Two-dimensional NH⁷⁺ at a bond length of 0.25, odd in x: bounding the electron's mean position along the axis from both sides by a moment bootstrap

An electron moves in the xz plane around two fixed nuclei on the z axis: A, of charge 7, at z = −0.125, and B, of charge 1, at z = 0.125. Its distances are a from A and b from B. E is the lowest level that is odd in x. In atomic units, without the constant Coulomb energy between A and B,
  H = −∇²/2 + V, with V = −7/a − 1/b.
Take it as known from a trial state that E ≤ −13.4723. The trial state's other means are not bounds, however. The task is to bound the electron's mean position along the axis in the exact state, without a basis set.

Use the elliptic coordinates λ = 4(a + b) and μ = 4(a − b), and let p = λ² − μ², so that λ ≥ 1, −1 ≤ μ ≤ 1 and V = 48μ/p − 64λ/p. The lowest state is unique and has no nodes beyond those that its symmetry forces, so it is χ times a function of λ and μ, where χ = x. As ∇²χ = 0, ∇²(χf) = χΔf, where Δf = ∇²f + 2∇χ·∇f/χ. Then
  |∇λ|² = 64(λ² − 1)/p, |∇μ|² = 64(1 − μ²)/p, ∇λ·∇μ = 0, Δλ = 192λ/p, Δμ = −192μ/p.
The quantity to bound is the mean of O = λμ/8. In the trial state, which comes from a large variational calculation, this mean is about −0.102 (computed).

Let ψ be the lowest state, ⟨X⟩ the mean of X with weight |ψ|², and g = ∇ ln(ψ/χ). For any function f, ⟨f(H − E)⟩ = 0, which after integrating by parts reads
  ⟨f|g|²/2 + f(V − E) − Δf/4⟩ = 0.
For any vector field Y, integrating by parts gives
  ⟨Y·g + div Y/2⟩ = 0,
where div includes the weight |χ|², so that div(h∇v) = ∇h·∇v + hΔv. Here Y and ∇f must stay bounded near the charges, have no jumps, and grow at most like a power, so that no boundary term is left. The bootstrap keeps a few of these identities, forgets that they come from a wave function, and allows any probability distribution of the configuration and of g that satisfies them. The bound is the most extreme mean of any allowed distribution. An identity that this distribution already satisfies can't improve it alone. One that it violates may not either, if other distributions tie with it. To prove a bound, add the identities with multipliers, so that f and Y become sums. Completing the square in g gives
  ⟨f(V − E) − Δf/4 + div Y/2 − |Y|²/(2f)⟩ ≤ 0, provided that f ≥ 0.
As f ≥ 0, this stays true with E raised to −13.4723. Call the function in these brackets U. Then if O + U ≥ C everywhere, ⟨O⟩ ≥ C, and if O − U ≤ C everywhere, ⟨O⟩ ≤ C. “Proved” means that this was verified rigorously for all configurations by Bernstein subdivision. Proved bounds are rounded outwards. Limits are for ε → 0⁺, and a vanishing probability can still add to a mean that is large there. The distributions are rounded, so they meet even the kept identities only to within about 3% of their terms.

Each round scans a list of 26 simple identities for single additions, taking each f with its matching Y. It also looks for groups, by adding all the identities up to some degree and, if they gain, dropping the least useful in turn. It sets aside additions that gain too little, are numerically doubtful, or would bring more than 6 new identities or 14 in all. Of the rest it keeps the one with the largest estimate of ln(old gap/new gap)/(n + 1), even if another has a better bound. Here n is the number of identities added, and the gap is to the trial state's mean of O. Any other additions shown are picked afterwards, and only if their bounds are worse and don't nearly tie. The tests on the distributions also come afterwards, and play no part in the choice.

First the lower bound. Start with (1) and (2):
  (1) f = 1: ⟨|g|²⟩/2 + 48⟨μ/p⟩ − 64⟨λ/p⟩ − E = 0.
  (2) Y = ∇λ: ⟨∇λ·g⟩ + 96⟨λ/p⟩ = 0.
No bound is found with these alone, so the search first adds (3):
  (3) f = λ: ⟨λ|g|²⟩/2 − 48⟨λ/p⟩ − 64⟨λ²/p⟩ + 48⟨λμ/p⟩ − E⟨λ⟩ = 0.
With f = 0.0093λ − 0.008 and Y = 0.01∇λ, ⟨O⟩ ≥ −0.72 is proved.

Round 1. Some of the candidate identities:
  (4) Y = ∇μ: ⟨∇μ·g⟩ − 96⟨μ/p⟩ = 0.
  (5) Y = μ∇λ: ⟨μ∇λ·g⟩ + 96⟨λμ/p⟩ = 0.
  (6) Y = λ∇μ: ⟨λ∇μ·g⟩ − 96⟨λμ/p⟩ = 0.
  (7) f = μ: ⟨μ|g|²⟩/2 + 48⟨μ/p⟩ − 64⟨λμ/p⟩ + 48⟨μ²/p⟩ − E⟨μ⟩ = 0.
Adding identities to those kept so far would give (computed):
  (4): ⟨O⟩ ≥ −0.61
  (5): no gain (meaning under about 1% of what is left to gain)
  (6): ⟨O⟩ ≥ −0.31
  (5) and (7): ⟨O⟩ ≥ −0.68
Keep (6). With f = 0.042 + 0.0093λ and Y = 0.045∇λ + 0.02λ∇μ, ⟨O⟩ ≥ −0.32 is proved.

Round 2. Some of the candidate identities:
  (8) Y = μ∇μ: ⟨μ∇μ·g⟩ + 32⟨1/p⟩ − 128⟨μ²/p⟩ = 0.
  (9) Y = λ∇λ: ⟨λ∇λ·g⟩ + 128⟨λ²/p⟩ − 32⟨1/p⟩ = 0.
Adding identities to those kept so far would give (computed):
  (4): ⟨O⟩ ≥ −0.309
  (8): ⟨O⟩ ≥ −0.300
  (9): no gain
  (7), (8) and (9): ⟨O⟩ ≥ −0.233
Keep (7), (8) and (9). Leaving one of them out would give, for example (computed):
  (7) and (9) alone: ⟨O⟩ ≥ −0.296
  (7) and (8) alone: ⟨O⟩ ≥ −0.289
With f = 0.0318 + 0.0181λ − 0.013μ and Y = (0.038 + 0.008λ)∇λ + (0.02λ − 0.01μ)∇μ, ⟨O⟩ ≥ −0.239 is proved.
The allowed distribution with the smallest ⟨O⟩ is about this one (computed), which no wave function has:
  probability 0.82 at λ = 2.43, μ = −0.39 (0.26 from A), with g = −0.71∇λ − 0.649∇μ
  probability 0.1 at λ = 12.5, μ = −1 (on the axis, 1.4 from A), with g = −0.509∇λ − 0.959∇μ
  probability 0.08 at λ = 2.4, μ = 1 (on the axis, 0.18 from B), with g = −0.919∇λ − 0.611∇μ
  probability 0.042ε at λ = 1, μ = ε − 1 (at A), with g = −0.731∇λ − 0.477∇μ

Round 3. Some of the candidate identities, tested on this distribution with E = −13.4723:
  (10) f = μ²: ⟨μ²|g|²⟩/2 − 32⟨1/p⟩ + 128⟨μ²/p⟩ − 64⟨λμ²/p⟩ + 48⟨μ³/p⟩ − E⟨μ²⟩ = 0.
    Here the left side is 4.95 − 5.79 + 7.70 − 7.81 − 0.64 + 4.11 ≈ 2.52.
  (11) Y = μ²∇λ: ⟨μ²∇λ·g⟩ + 96⟨λμ²/p⟩ = 0.
    Here the left side is −12.8 + 11.7 ≈ −1.1.
  (12) Y = λμ²∇λ: ⟨λμ²∇λ·g⟩ + 128⟨λ²μ²/p⟩ − 32⟨μ²/p⟩ = 0.
    Here the left side is −63.8 + 44.3 − 1.9 ≈ −21.4.
  (4) as above.
    Here the left side is −5.02 + 5.80 ≈ 0.78.
  (13) f = λ²: ⟨λ²|g|²⟩/2 + 32⟨1/p⟩ − 128⟨λ²/p⟩ − 64⟨λ³/p⟩ + 48⟨λ²μ/p⟩ − E⟨λ²⟩ = 0.
    Here the left side is 218 + 6 − 136 − 228 − 17 + 282 ≈ 125.
  (14) Y = λ²∇λ: ⟨λ²∇λ·g⟩ + 160⟨λ³/p⟩ − 64⟨λ/p⟩ = 0.
    Here the left side is −724 + 569 − 27 ≈ −182.
  (15) Y = λ²∇μ: ⟨λ²∇μ·g⟩ − 96⟨λ²μ/p⟩ = 0.
    Here the left side is −29.6 + 33.9 ≈ 4.3.
Adding identities to those kept so far would give (computed):
  (10) and (11): ⟨O⟩ ≥ −0.226
  (12): ⟨O⟩ ≥ −0.179
  (4): ⟨O⟩ ≥ −0.221
  (13) and (14): ⟨O⟩ ≥ −0.222
  (15): ⟨O⟩ ≥ −0.229
Keep (12). With f = 0.02167 + 0.01383λ − 0.015μ and Y = (0.0256 + 0.008λ − 0.003λμ²)∇λ + (0.0151λ − 0.013μ)∇μ, ⟨O⟩ ≥ −0.182 is proved.
The allowed distribution with the smallest ⟨O⟩ is about this one (computed), which no wave function has:
  probability 0.823 at λ = 2.83, μ = −0.36 (0.31 from A), with g = −0.712∇λ − 0.716∇μ
  probability 0.092 at λ = 3.6, μ = −1 (on the axis, 0.33 from A), with g = −0.504∇λ − 0.779∇μ
  probability 0.055 at λ = 2.05, μ = 1 (on the axis, 0.13 from B), with g = −1.02∇λ − 0.513∇μ
  probability 0.03 at λ = 1, μ = −0.68 (between A and B, 0.040 from A), with g = −0.705∇λ − 0.524∇μ
  probability 0.58ε at λ = 1/ε + 1, μ = −0.63 (far away, on the side of A), with g = −0.492∇λ − 1.09∇μ

Round 4. Some of the candidate identities, tested on this distribution with E = −13.4723:
  (15) as above.
    Here the left side is −34.4 + 35.2 ≈ 0.8.
  (4) as above.
    Here the left side is −5.17 + 6.34 ≈ 1.17.
  (16) Y = μ²∇μ: ⟨μ²∇μ·g⟩ + 64⟨μ/p⟩ − 160⟨μ³/p⟩ = 0.
    Here the left side is −1.01 − 4.23 + 2.07 ≈ −3.17.
  (17) f = λμ: ⟨λμ|g|²⟩/2 + 48⟨λμ²/p⟩ − 64⟨λ²μ/p⟩ − E⟨λμ⟩ = 0.
    Here the left side is −15.6 + 6.1 + 23.5 − 19.4 ≈ −5.4.
  (18) Y = λμ∇λ: ⟨λμ∇λ·g⟩ + 128⟨λ²μ/p⟩ − 32⟨μ/p⟩ = 0.
    Here the left side is 48.8 − 46.9 + 2.1 ≈ 4.0.
  (19) Y = λμ∇μ: ⟨λμ∇μ·g⟩ + 32⟨λ/p⟩ − 128⟨λμ²/p⟩ = 0.
    Here the left side is 4.9 + 13.3 − 16.3 ≈ 1.9.
  (13) as above.
    Here the left side tends to +∞.
  (5) as above.
    Here the left side is 11.4 − 13.1 ≈ −1.7.
Adding identities to those kept so far would give (computed):
  (15): no gain
  (4): ⟨O⟩ ≥ −0.171
  (5): ⟨O⟩ ≥ −0.163
  (4), (13), (16), (17), (18) and (19): ⟨O⟩ ≥ −0.112
Keep (4), (13), (16), (17), (18) and (19). Leaving one of them out would give, for example (computed):
  (4), (16), (17), (18) and (19) alone: ⟨O⟩ ≥ −0.133
  (4), (13), (16), (17) and (18) alone: ⟨O⟩ ≥ −0.119
With f = 0.25374 + 0.00371λ + 0.001μ + 0.00027λ² − 0.02λμ and Y = (0.16244 + 0.0044λ − 0.01λμ − 0.0003λμ²)∇λ + (0.13 + 0.003λ − 0.0101μ − 0.008λμ − 0.0015μ²)∇μ, ⟨O⟩ ≥ −0.1122 is proved.

Now the upper bound. Start with (1) and (2).
No bound is found with these alone, so the search first adds (3).
With f = 0.011λ − 0.003 and Y = 0.02∇λ, ⟨O⟩ ≤ 0.48 is proved.
The allowed distribution with the largest ⟨O⟩ is about this one (computed), which no wave function has:
  probability 0.78 at λ = 5.3, μ = 1 (on the axis, 0.54 from B), with g = −0.362∇λ
  probability 0.22 at λ = 1.53, μ = −1 (on the axis, 0.066 from A), with g = −1.45∇λ

Round 1. Some of the candidate identities, tested on this distribution with E = −13.4723:
  (5) as above.
    Here the left side is 2.34 − 9.45 ≈ −7.11.
  (7) as above.
    Here the left side is −11.5 − 6.5 + 6.3 + 9.3 + 7.5 ≈ 5.1.
  (4) as above.
    Here the left side is 0 + 13.0 ≈ 13.0.
  (9) as above.
    Here the left side is −127 + 153 − 6 ≈ 20.
Adding identities to those kept so far would give (computed):
  (5): ⟨O⟩ ≤ 0.45
  (5) and (7): ⟨O⟩ ≤ 0.45
  (4) and (7): ⟨O⟩ ≤ 0.15
  (9): ⟨O⟩ ≤ 0.44
Keep (4) and (7). Leaving one of them out would give, for example (computed):
  (7) alone: no gain
  (4) alone: ⟨O⟩ ≤ 0.44
With f = 0.11 + 0.0093λ + 0.034μ and Y = 0.083∇λ + 0.06∇μ, ⟨O⟩ ≤ 0.16 is proved.

Round 2. Some of the candidate identities:
  (20) f = λ³: ⟨λ³|g|²⟩/2 + 96⟨λ/p⟩ − 240⟨λ³/p⟩ − 64⟨λ⁴/p⟩ + 48⟨λ³μ/p⟩ − E⟨λ³⟩ = 0.
  (21) Y = λ³∇λ: ⟨λ³∇λ·g⟩ + 192⟨λ⁴/p⟩ − 96⟨λ²/p⟩ = 0.
Adding identities to those kept so far would give (computed):
  (8): ⟨O⟩ ≤ 0.136
  (10) and (11): ⟨O⟩ ≤ 0.125
  (20) and (21): ⟨O⟩ ≤ −0.022
Keep (20) and (21). Leaving one of them out would give, for example (computed):
  (20) alone: ⟨O⟩ ≤ −0.012
With f = 0.2173 − 0.0027λ + 0.035μ + 0.000201λ³ and Y = (0.13 + 0.00013λ³)∇λ + 0.1∇μ, ⟨O⟩ ≤ −0.019 is proved.
The allowed distribution with the largest ⟨O⟩ is about this one (computed), which no wave function has:
  probability 0.46 at λ = 3.5, μ = −1 (on the axis, 0.31 from A), with g = −0.747∇λ − 0.551∇μ
  probability 0.24 at λ = 2.4, μ = 1 (on the axis, 0.18 from B), with g = −0.53∇λ − 0.402∇μ
  probability 0.15 at λ = 6.7, μ = 1 (on the axis, 0.71 from B), with g = −0.574∇λ − 0.339∇μ
  probability 0.13 at λ = 1.49, μ = −0.38 (0.14 from A), with g = −0.65∇λ − 0.498∇μ
  probability 0.02 at λ = 1, μ = −0.5 (between A and B, 0.063 from A), with g = −0.66∇λ − 0.507∇μ
  probability 1.3ε³ at λ = 1/ε + 1, μ = 1 (far away, on the axis, on the side of B), with g = −0.647∇λ

Round 3. Some of the candidate identities, tested on this distribution with E = −13.4723:
  (10) as above.
    Here the left side is 12.2 − 5.9 + 14.1 − 19.7 + 0.3 + 11.8 ≈ 12.8.
  (11) as above.
    Here the left side is −36.1 + 29.5 ≈ −6.6.
  (6) as above.
    Here the left side is −3.19 + 4.61 ≈ 1.42.
  (8) as above.
    Here the left side is 1.0 + 5.9 − 14.1 ≈ −7.2.
Adding identities to those kept so far would give (computed):
  (10) and (11): ⟨O⟩ ≤ −0.068
  (6): ⟨O⟩ ≤ −0.024
  (8): ⟨O⟩ ≤ −0.042
Keep (10) and (11). Leaving one of them out would give, for example (computed):
  (10) alone: ⟨O⟩ ≤ −0.065
  (11) alone: ⟨O⟩ ≤ −0.036
With f = 0.5007 − 0.0058λ + 0.04μ + 0.01μ² + 0.00018λ³ and Y = (0.3049 + 0.003μ² + 0.0001λ³)∇λ + 0.242∇μ, ⟨O⟩ ≤ −0.066 is proved.
The allowed distribution with the largest ⟨O⟩ is about this one (computed), which no wave function has:
  probability 0.492 at λ = 4, μ = −0.51 (0.44 from A), with g = −0.662∇λ − 0.514∇μ
  probability 0.42 at λ = 2.13, μ = −0.08 (0.26 from A), with g = −0.628∇λ − 0.497∇μ
  probability 0.058 at λ = 8, μ = 1 (on the axis, 0.88 from B), with g = −0.602∇λ − 0.406∇μ
  probability 0.03 at λ = 1.9, μ = 1 (on the axis, 0.11 from B), with g = −0.57∇λ − 0.447∇μ
  probability 0.055ε at λ = 1, μ = ε − 1 (at A), with g = −0.662∇λ − 0.52∇μ

Round 4. Some of the candidate identities, tested on this distribution with E = −13.4723:
  (8) as above.
    Here the left side is 0.62 + 5.24 − 6.23 ≈ −0.37.
  (17) as above.
    Here the left side is −8.7 + 4.3 + 13.8 − 7.5 ≈ 1.9.
  (19) as above.
    Here the left side is 2.1 + 12.1 − 11.6 ≈ 2.6.
  (9) as above.
    Here the left side is −127 + 134 − 5 ≈ 2.
  (18) as above.
    Here the left side is 22.8 − 27.6 + 1.2 ≈ −3.6.
  (5) as above.
    Here the left side is 7.86 − 7.47 ≈ 0.39.
Adding identities to those kept so far would give (computed):
  (9): ⟨O⟩ ≤ −0.070
  (8): ⟨O⟩ ≤ −0.069
  (8), (17), (18) and (19): ⟨O⟩ ≤ −0.090
  (5): ⟨O⟩ ≤ −0.068
Keep (8), (17), (18) and (19). Leaving one of them out would give, for example (computed):
  (8), (17) and (19) alone: ⟨O⟩ ≤ −0.077
  (8), (17) and (18) alone: ⟨O⟩ ≤ −0.071
With f = 0.27117 − 0.00275λ − 0.0013μ + 0.0226λμ + 0.0062μ² + 0.000114λ³ and Y = (0.16626 + 0.012λμ + 0.002μ² + 0.00007λ³)∇λ + (0.135 − 0.009μ + 0.01λμ)∇μ, ⟨O⟩ ≤ −0.0899 is proved.

Together, −0.1122 ≤ ⟨O⟩ ≤ −0.0899.